Three quarks of masses 3/2, 2 and 8 with linear forces alone

In the 3D continuum (ħ = 1), with no exchange symmetry imposed, H = p₁²/3 + p₂²/4 + p₃²/16 + Σ rᵢⱼ. Bound the lowest energy E at zero total momentum.

Final and intermediate bounds are rounded outwards (lower ones down, upper ones up), with their coefficients rounded in the safe direction. Gaps come from the printed numbers.

1. Sharing the kinetic energy. Each of these momenta is conjugate to its pair's separation, and is squared using p₁ + p₂ + p₃ = 0:
k₁₂ = 0.55p₁ − 0.45p₂, k₁₂² = 0.55p₁² + 0.45p₂² − 0.2475p₃²
k₁₃ = 2p₁/3 − p₃/3, k₁₃² = 2p₁²/3 − 2p₂²/9 + p₃²/3
k₂₃ = 2p₂/3 − p₃/3, k₂₃² = −2p₁²/9 + 2p₂²/3 + p₃²/3
The kinetic energy is at least 0.376k₁₂² + 0.258k₁₃² + 0.207k₂₃², term by term:
p₁²: 0.55·0.376 + (2/3)·0.258 − (2/9)·0.207 ≤ 1/3
p₂²: 0.45·0.376 − (2/9)·0.258 + (2/3)·0.207 ≤ 1/4
p₃²: −0.2475·0.376 + (1/3)·0.258 + (1/3)·0.207 ≤ 1/16

2. The pairs. H is at least the sum of three pair Hamiltonians, each its ak² plus its potential. If φu > 0 and Q = r(h − ε)(φu)/φ ≥ 0, then h ≥ ε, by Barta's inequality. The polynomial u is the series solution of Q = 0, cut off and rounded down.
As 0.376 ≥ 1/2.66, pair 12 is at least h/2.66, with h = −∇² + 2.66r.
ε = 4.36, φ = exp(−2.6r): Q = −ru″ − (2 − 5.2r)u′ + (5.2 − 11.12r + 2.66r²)u.
Then u = 1 + 2.6r + 2.653r² + 1.261r³ gives Q ≥ 0.002r + 0.0028r² + 3.6434r³ − 6.9654r⁴ + 3.3542r⁵ ≥ 0, as 6.9654² ≤ 4·3.6434·3.3542.
As 0.258 ≥ 1/3.88, pair 13 is at least h/3.88, with h = −∇² + 3.88r.
ε = 5.61, φ = exp(−3r): Q = −ru″ − (2 − 6r)u′ + (6 − 14.61r + 3.88r²)u.
Then u = 1 + 3r + 3.56r² + 2.01r³ gives Q ≥ 0.03r + 0.01r² + 7.868r³ − 15.56r⁴ + 7.798r⁵ ≥ 0, as 15.56² ≤ 4·7.868·7.798.
As 0.207 ≥ 1/4.84, pair 23 is at least h/4.84, with h = −∇² + 4.84r.
ε = 6.50, φ = exp(−3.3r): Q = −ru″ − (2 − 6.6r)u′ + (6.6 − 17.39r + 4.84r²)u.
Then u = 1 + 3.3r + 4.36r² + 2.81r³ gives Q ≥ 0.01r + 0.061r² + 14.33r³ − 27.77r⁴ + 13.60r⁵ ≥ 0, as 27.77² ≤ 4·14.33·13.60.
So E ≥ 4.36/2.66 + 5.61/3.88 + 6.50/4.84 ≥ 4.427.

3. A Gaussian. Take ψ = exp(−(2r₁₂² + 4r₁₃² + 5r₂₃²)/2), and read its coefficients as conductances, with Laplacian
L = [6, −2, −4; −2, 7, −5; −4, −5, 9].
With node 3 grounded, its inverse is [7, 2; 2, 6]/38.
The resistances Rᵢⱼ are 9 (12), 7 (13) and 6 (23), over 38. Each component of rᵢⱼ has the variance Rᵢⱼ/2, so ⟨r⟩ = 2√(R/π) and ⟨1/r⟩ = 2/√(πR), while ⟨pᵢ²⟩ = 3Lᵢᵢ/2. The kinetic energy is (3/4)(6/(3/2) + 7/2 + 9/8) = 207/32, and Σ⟨r⟩ = 2(√9 + √7 + √6)/√(38π) ≤ 1.4819.

4. The upper bound. Stretching that state by t gives ⟨H⟩ ≤ 207/(32t²) + 1.4819t. At t = 2.06, E ≤ 4.578.

Result: 4.427 ≤ E ≤ 4.578. The gap is 9.9% of the trial state's kinetic energy, (207/32)/2.06² ≈ 1.52. Exact pair levels, which guided each ε, would give 4.558, and a basis of Gaussians gives 4.567 (both uncertified).

Second case. With no exchange symmetry imposed, H = p₁²/3 + p₂²/4 + p₃²/16 + Σ (rᵢⱼ − 1/(4rᵢⱼ)).

1. Sharing the kinetic energy.
k₁₂ = 0.55p₁ − 0.45p₂, k₁₂² = 0.55p₁² + 0.45p₂² − 0.2475p₃²
k₁₃ = 3p₁/4 − p₃/4, k₁₃² = 3p₁²/4 − 3p₂²/16 + p₃²/4
k₂₃ = 2p₂/3 − p₃/3, k₂₃² = −2p₁²/9 + 2p₂²/3 + p₃²/3
The kinetic energy is at least 0.33k₁₂² + 0.27k₁₃² + 0.228k₂₃², term by term:
p₁²: 0.55·0.33 + (3/4)·0.27 − (2/9)·0.228 = 1/3
p₂²: 0.45·0.33 − (3/16)·0.27 + (2/3)·0.228 ≤ 1/4
p₃²: −0.2475·0.33 + (1/4)·0.27 + (1/3)·0.228 ≤ 1/16

2. The pairs.
As 0.33 ≥ 1/3.04, pair 12 is at least h/3.04, with h = −∇² − 0.76/r + 3.04r.
ε = 3.83, φ = exp(−3r): Q = −ru″ − (2 − 6r)u′ + (5.24 − 12.83r + 3.04r²)u.
Then u = 1 + 2.62r + 2.769r² + 1.430r³ gives Q ≥ 0.0048r + 0.00296r² + 5.6717r³ − 9.9292r⁴ + 4.3472r⁵ ≥ 0, as 9.9292² ≤ 4·5.6717·4.3472.
As 0.27 ≥ 1/3.71, pair 13 is at least h/3.71, with h = −∇² − 0.9275/r + 3.71r.
ε = 4.20, φ = exp(−3.2r): Q = −ru″ − (2 − 6.4r)u′ + (5.4725 − 14.44r + 3.71r²)u.
Then u = 1 + 2.736r + 3.007r² + 1.595r³ gives Q ≥ 0.0005 + 0.00116r + 0.0075675r² + 6.0821r³ − 11.876r⁴ + 5.9174r⁵ ≥ 0, as 11.876² ≤ 4·6.0821·5.9174.
As 0.228 ≥ 1/4.39, pair 23 is at least h/4.39, with h = −∇² − 1.0975/r + 4.39r.
ε = 4.51, φ = exp(−3.3r): Q = −ru″ − (2 − 6.6r)u′ + (5.5025 − 15.4r + 4.39r²)u.
Then u = 1 + 2.75r + 2.98r² + 1.48r³ gives Q ≥ 0.0025 + 0.001875r + 0.01345r² + 3.628r³ − 9.710r⁴ + 6.497r⁵ ≥ 0, as 9.710² ≤ 4·3.628·6.497.
So E ≥ 3.83/3.04 + 4.20/3.71 + 4.51/4.39 ≥ 3.419.

3. A Gaussian. Take ψ = exp(−(2r₁₂² + 4r₁₃² + 5r₂₃²)/2), and read its coefficients as conductances, with Laplacian
L = [6, −2, −4; −2, 7, −5; −4, −5, 9].
With node 3 grounded, its inverse is [7, 2; 2, 6]/38.
The resistances Rᵢⱼ are 9 (12), 7 (13) and 6 (23), over 38. The kinetic energy is (3/4)(6/(3/2) + 7/2 + 9/8) = 207/32, Σ⟨1/r⟩ = 2√(38/π)·(1/√9 + 1/√7 + 1/√6) ≥ 7.7873, and Σ⟨r⟩ = 2(√9 + √7 + √6)/√(38π) ≤ 1.4819.

4. The upper bound. Stretching that state by t gives ⟨H⟩ ≤ 207/(32t²) + 1.4819t − 1.9468/t. At t = 1.85, E ≤ 3.580.

Result: 3.419 ≤ E ≤ 3.580. The gap is 8.5% of the trial state's kinetic energy, (207/32)/1.85² ≈ 1.89. Exact pair levels would give 3.515, and a basis of Gaussians gives 3.540 (both uncertified).